Seven quantum particles joined as a network of 12 bonds: bounds from springs

Seven distinguishable particles of mass 1, except that number 7 has mass 4, move in the two-dimensional continuum at zero total momentum. They are bonded along 12, 15, 23, 25, 26, 27, 34, 35, 37, 45, 56, 57, and H = Σpᵢ²/2mᵢ + Σ_bonds v(r), with ħ = 1. Bound the ground-state energy E for v = −1/√r and v = r³.

Bounds are rounded outwards (lower ones down, upper ones up), and the constants in their formulas in the safe direction. Percentages come from the printed numbers.

If the kinetic energy is at least Σap², with each p conjugate to its bond, then E is at least the sum of the lowest levels e(a) of ap² + v. The naive split divides each particle's 1/2m equally among its bonds. Any springs kr²/2 on the bonds give a split that wastes nothing: if their ground state has ⟨r²⟩ = D on a bond, then a = kD²/2 and p = Σₗ⟨rₗ·r⟩pₗ/⟨r²⟩ (optimized Hall–Post). In the tables D, a and e are rounded down in turn, and sums count each bond of a row. For k = 1 the normal modes' z = ω² solve (z − 2)(4z⁵ − 79z⁴ + 570z³ − 1823z² + 2496z − 1180) = 0, and are 1.05, 1.64, 2, 4.07, 6.05, 6.93, so Σω = ΣD ≈ 10.83.
bonds | naive a | D | a
12, 26 | 1/4 + 1/10 = 7/20 | 1.03576 | 0.53639
15, 56 | 1/4 + 1/12 = 1/3 | 1.02158 | 0.52181
23 | 1/10 + 1/8 = 9/40 | 0.89455 | 0.40010
25 | 1/10 + 1/12 = 11/60 | 0.79533 | 0.31627
27 | 1/10 + 1/24 = 17/120 | 0.69616 | 0.24231
34 | 1/8 + 1/4 = 3/8 | 1.05961 | 0.56138
35 | 1/8 + 1/12 = 5/24 | 0.84641 | 0.35820
37 | 1/8 + 1/24 = 1/6 | 0.72852 | 0.26537
45 | 1/4 + 1/12 = 1/3 | 1.02832 | 0.52872
57 | 1/12 + 1/24 = 1/8 | 0.66846 | 0.22341

For v = −1/√r, scaling gives e(a) ≥ −0.645655/a^(1/3). The best springs obey k ∝ 1/D^(5/4), solved by iteration (0.06 s) and rounded.
bond | naive e | e at k = 1 | tuned k | D | a | e
12 (×2) | −0.917 | −0.7947 | 0.41 | 1.5371 | 0.4843 | −0.8222
15 (×2) | −0.932 | −0.8020 | 0.42 | 1.5153 | 0.4821 | −0.8235
23 | −1.062 | −0.8763 | 0.62 | 1.1080 | 0.3805 | −0.8911
25 | −1.137 | −0.9477 | 0.7 | 1.0028 | 0.3519 | −0.9146
27 | −1.239 | −1.0357 | 0.95 | 0.7849 | 0.2926 | −0.9726
34 | −0.896 | −0.7827 | 0.39 | 1.5916 | 0.4939 | −0.8169
35 | −1.090 | −0.9092 | 0.65 | 1.0607 | 0.3656 | −0.9030
37 | −1.174 | −1.0048 | 0.89 | 0.8276 | 0.3047 | −0.9595
45 | −0.932 | −0.7985 | 0.41 | 1.5418 | 0.4873 | −0.8205
57 | −1.292 | −1.0641 | 1 | 0.7523 | 0.2829 | −0.9836
Summing over bonds gives E ≥ −12.520 (naive), −10.6124 (k = 1) and −10.5532 (tuned k). Parabolas α + 0.404 kr²/2 that touch v lie above it, so envelope theory gives Σα + Σω ≤ −12.869 + 8.100 × √0.404, and E ≤ −7.720. A Gaussian with variances sD has ⟨H⟩ ≤ 2.0249/s − 11.881/s^(1/4), so E ≤ −10.124 at s = 0.6. Write it as exp(−ρ²/4s). Any function of this hyperradius ρ sees at most −0.67497∇² − 21.520/√ρ in 12 dimensions, the operator that reproduces those terms, so E ≤ −10.206.
Thus −10.5532 ≤ E ≤ −10.206. Relative to the best upper bound, the three splits fall short by 23%, 4.0% and 3.4%, and the envelope misses by 24%. Tuning the springs closes 15% of the gap left at k = 1.

For v = r³, scaling gives e(a) ≥ 2.18746 a^(3/5). The best springs obey k ∝ √D, solved by iteration (0.05 s) and rounded.
bond | naive e | e at k = 1 | tuned k | D | a | e
12 (×2) | 1.165 | 1.50531 | 0.99 | 1.05169 | 0.54749 | 1.52393
15 (×2) | 1.131 | 1.48063 | 0.98 | 1.03866 | 0.52861 | 1.49218
23 | 0.893 | 1.26252 | 0.93 | 0.93468 | 0.40623 | 1.27409
25 | 0.790 | 1.09641 | 0.88 | 0.83090 | 0.30377 | 1.07020
27 | 0.677 | 0.93446 | 0.83 | 0.74706 | 0.23161 | 0.90948
34 | 1.214 | 1.54701 | 1 | 1.07185 | 0.57443 | 1.56849
35 | 0.853 | 1.18145 | 0.91 | 0.88311 | 0.35484 | 1.17478
37 | 0.746 | 0.98685 | 0.85 | 0.77879 | 0.25776 | 0.96977
45 | 1.131 | 1.49236 | 0.99 | 1.04177 | 0.53721 | 1.50669
57 | 0.628 | 0.89002 | 0.82 | 0.71798 | 0.21135 | 0.86087
Summing over bonds gives E ≥ 11.524 (naive), 15.36296 (k = 1) and 15.36659 (tuned k). Parabolas α + 2.48 kr²/2 that touch v lie below it, so envelope theory gives Σα + Σω ≥ −2.760 + 10.496 × √2.48, and E ≥ 13.769. A Gaussian with variances sD has ⟨H⟩ ≤ 2.6241/s + 40.907 s^(3/2), so E ≤ 15.431 at s = 0.283. Functions of its hyperradius see at most −0.87470∇² + 0.92748 ρ³ in 12 dimensions, so E ≤ 15.413.
Thus 15.36659 ≤ E ≤ 15.413. Relative to the best upper bound, the three splits fall short by 25%, 0.32% and 0.30%, and the envelope misses by 11%. Tuning the springs closes 7% of the gap left at k = 1.